Certified correlations of the spin-(½, 1, 1) Ising–Heisenberg branched chain with single-ion anisotropy

Each cell n ∈ ℤ has spins aₙ, bₙ and cₙ of lengths ½, 1 and 1 (ħ = 1), and

H = Σₙ [aᶻₙcᶻₙ + cᶻₙaᶻₙ₊₁ + 0.5 [aₙ·bₙ + (bᶻₙ)² + (cᶻₙ)²]].

Bound the mean of O = (bᶻₙ)², averaged over n, in every ground state, and then other correlations.

Bounds, including those on probabilities, are rounded outwards (lower ones down, upper ones up). Widths and probabilities come from the printed bounds.

The spectrum of O runs from 0 to 1. A matrix-product state of bond dimension χ = 2 has energy at most U = −0.554247 per cell. A ground state of H is a trial state for H + tΣₙO, so if that operator's energy is at least L(t), then t⟨O⟩ ≥ L(t) − U.

For t = 0.25, that operator is the sum of the translates of

K = aᶻ₂cᶻ₂ + cᶻ₁aᶻ₂ + 0.5 a₂·b₂ + 0.75 (bᶻ₂)² + 0.25 (cᶻ₁)² + 0.25 (cᶻ₂)².

The sectors of K begin at −0.329 for total Sᶻ = ±½, (3 − 3√3)/4 ≈ −0.54904 for ±3/2, −0.079 for ±5/2 and 2.5 for ±7/2. So ⟨O⟩ ≥ (−0.550 + 0.554247)/0.25 ≥ 0.016.

For t = −0.25, take

K = aᶻ₂cᶻ₂ + cᶻ₁aᶻ₂ + 0.5 a₂·b₂ + 0.25 (bᶻ₂)² + 0.25 (cᶻ₁)² + 0.25 (cᶻ₂)².

The sectors of K begin at −0.362 for total Sᶻ = ±½, (2 − 3√2)/4 ≈ −0.561 for ±3/2, (2 − 3√2)/4 ≈ −0.561 for ±5/2 and 2 for ±7/2. So ⟨O⟩ ≤ (−0.561 + 0.554247)/(−0.25) ≤ 0.028.

Averaged over translations, any state's density matrix on the consecutive sites a₁, b₁, c₁, a₂, b₂, c₂, a₃ (written a₁…a₃) has equal marginals on its first and last four spins. Minimizing the energy over all such matrices, at round values of t picked with hindsight from the optimization below, gives:

t | L(t) | ⟨O⟩
−0.02 | −0.5547116 | ≤ 0.02323
−0.01 | −0.5544787 | ≤ 0.02317
−0.005 | −0.5543629 | ≤ 0.02318
0.005 | −0.5541329 | ≥ 0.02282
0.01 | −0.5540186 | ≥ 0.02284
0.02 | −0.5537915 | ≥ 0.02277

With t optimized for each side (in places only coarsely), and shown rounded, the interval is as follows. Each row rests on separate certificates, which are not printed. Widths are fractions of the operator's spectral range.

best cluster tried of each length, by L(0) | L(0) | best t found (lower, upper) | ⟨O⟩ | width | time
each of c₁…c₂, a₁…b₂, a₁…c₂ and a₁…a₃ | −0.554248 | 0.0071, −0.0071 | 0.02284 to 0.02316 | 0.032% | 0.3 s, 0.6 s, 2 s and 7 s

Without any U, a₁…a₃ allows 0 to 1; with U = −0.49999 (χ = 1), 0 to 0.243.

The same method bounds other means. The last two columns, from the density matrix that gives L(0) and from the trial state, are uncertified.

operator | spectral range | proved on a₁…a₃ | width | at L(0) | trial state
aᶻₙcᶻₙ | 1 | −0.47716 to −0.47684 | 0.032% | −0.47700 | −0.47700
aₙ·bₙ | 1.5 | −0.2244 to −0.2226 | 0.12% | −0.2235 | −0.2235
(bᶻₙ)² | 1 | 0.02284 to 0.02316 | 0.032% | 0.02300 | 0.02300
(cᶻₙ)² | 1 | 0.99999 to 1 | 0.0010% | 1.00000 | 1.00000
aᶻₙbᶻₙ | 1 | −0.01158 to −0.01142 | 0.016% | −0.01150 | −0.01150
aˣₙbˣₙ + aʸₙbʸₙ | 1.414 | −0.2128 to −0.2112 | 0.11% | −0.2120 | −0.2120
bᶻₙcᶻₙ | 2 | −0.02316 to −0.02284 | 0.016% | −0.02300 | −0.02300
bˣₙcˣₙ + bʸₙcʸₙ | 2.828 | −0.0020 to 0.0020 | 0.14% | 0.0000 | 0.0000
bᶻₙaᶻₙ₊₁ | 1 | 0.01089 to 0.01105 | 0.016% | 0.01097 | 0.01097

These averages over n have consequences. The spins aₙ and bₙ add up to ½ with mean probability 48.1 to 48.3%. The spin bₙ has z component 0 with mean probability 97.6 to 97.8%. The spin cₙ has z component 0 with mean probability 0.0 to 0.1%. The sign of ⟨bˣₙcˣₙ + bʸₙcʸₙ⟩ stays open.